A wire network of four cells at flux 1/5 per square

· 1 · ·
2 2 2 3
2 2 2 4

Equal digits mark the unit squares of one cell, and thin wires follow the cells' outlines. With f = 1/5 flux quanta per square, bound the lowest eigenvalue λ of (−i d/ds − a)², where a is the vector potential along a wire and junctions are Kirchhoff. In a superconductor, λ sets the Little–Parks shift of Tc.

Bounds are rounded outwards (lower ones down, upper ones up). Percentages come from the printed bounds.

From the picture's lower left corner, the junctions are at A(1, 2), B(2, 2), C(3, 2), D(3, 1), E(4, 1), F(3, 0). A ring of length P whose flux is δ from an integer costs at least (2πδ/P)². Share out each wire's kinetic energy among rings:

cells enclosed | wires | P | flux | level | share | share×level ≥
1 | AB AB′ | 4 | 1/5 | π²/100 | 1/2 | 0.0493
3 | CD CE DE | 4 | 1/5 | π²/100 | 1/2 | 0.0493
4 | DE DF EF | 4 | 1/5 | π²/100 | 1/2 | 0.0493
1, 2 | AB′ AF BC CD DF | 12 | 7/5 | π²/225 | 1/2 | 0.0219
2, 3, 4 | AB AF BC CE EF | 12 | 8/5 | π²/225 | 1/2 | 0.0219

No wire's shares may exceed 1 in all, and each wire collects share×level from every ring through it. The phase θ is for later.

wire | cells beside it | ℓ | θ = 2πf∫x dy | share used | cost per probability
AB | 1, 2 | 1 | 0 | 1 | 0.0493 + 0.0219 = 0.0712
AB′ | 1 | 3 | −2π/5 | 1 | 0.0493 + 0.0219 = 0.0712
AF | 2 | 6 | 0 | 1 | 0.0219 + 0.0219 = 0.0438
BC | 2 | 1 | 0 | 1 | 0.0219 + 0.0219 = 0.0438
CD | 2, 3 | 1 | −6π/5 | 1 | 0.0493 + 0.0219 = 0.0712
CE | 3 | 2 | −8π/5 | 1 | 0.0493 + 0.0219 = 0.0712
DE | 3, 4 | 1 | 0 | 1 | 0.0493 + 0.0493 = 0.0986
DF | 2, 4 | 1 | −6π/5 | 1 | 0.0493 + 0.0219 = 0.0712
EF | 4 | 2 | −8π/5 | 1 | 0.0493 + 0.0219 = 0.0712

The cheapest wire bounds the whole, so λ ≥ 0.0438, set by AF and BC. From above, London's trial state has constant modulus. If its phase winds (0, 1, 0, 0) times around the cells, its loop currents 2πj obey Kirchhoff's equations, with lengths as resistances and winding − flux as the source:

4j₁ − j₂ = −1/5
−j₁ + 10j₂ − j₃ − j₄ = 1 − 6/5
−j₂ + 4j₃ − j₄ = −1/5
−j₂ − j₃ + 4j₄ = −1/5

Thus j = (−33, −23, −44, −44)/545, and Σj×(right side) = 144/2725. Times 4π², over the total length 18, this gives λ ≤ 0.1159. The windings (0, 2, 0, 0) give the next-lowest value, 0.1723.

Solving on each wire gives an exact count. The levels below k² number Σ⌊kℓ/π⌋ plus the negative pivots of the Hermitian matrix with diagonal Σ cot kℓ and off-diagonals −Σexp(iθ)/sin kℓ.

Here every kℓ is below π, so only the pivots count.

k | pivots, A to F | count
0.315 | 3.46, 2.70, 3.65, 6.35, 2.56, 0.00072 | 0
0.3151 | 3.46, 2.70, 3.65, 6.35, 2.55, −0.0053 | 1

The count gives 0.099225 ≤ λ ≤ 0.099289. The rings reach 44% of that upper bound, and London's exceeds it by 17%.

The three methods at this and other fields:

flux f | rings' bound, best shares | λ | London's bound | windings
1/12 | 0.0268 | 0.0537 to 0.0538 | 0.0573 | (0, 1, 0, 0)
1/6 | 0.0311 | 0.0552 to 0.0553 | 0.0615 | (0, 1, 0, 0)
1/5 | 0.0438 | 0.099225 to 0.099289 | 0.116 | (0, 1, 0, 0)
1/4 | 0.0654 | 0.110 to 0.111 | 0.144 | (0, 2, 0, 0)
1/3 | 0.0304 | 0.127 to 0.128 | 0.246 | (0, 2, 0, 0)
5/12 | 0.0825 | 0.150 to 0.151 | 0.353 | (0, 3, 0, 0)
1/2 | 0.0685 | 0.141 to 0.142 | 0.361 | (0, 3, 0, 1)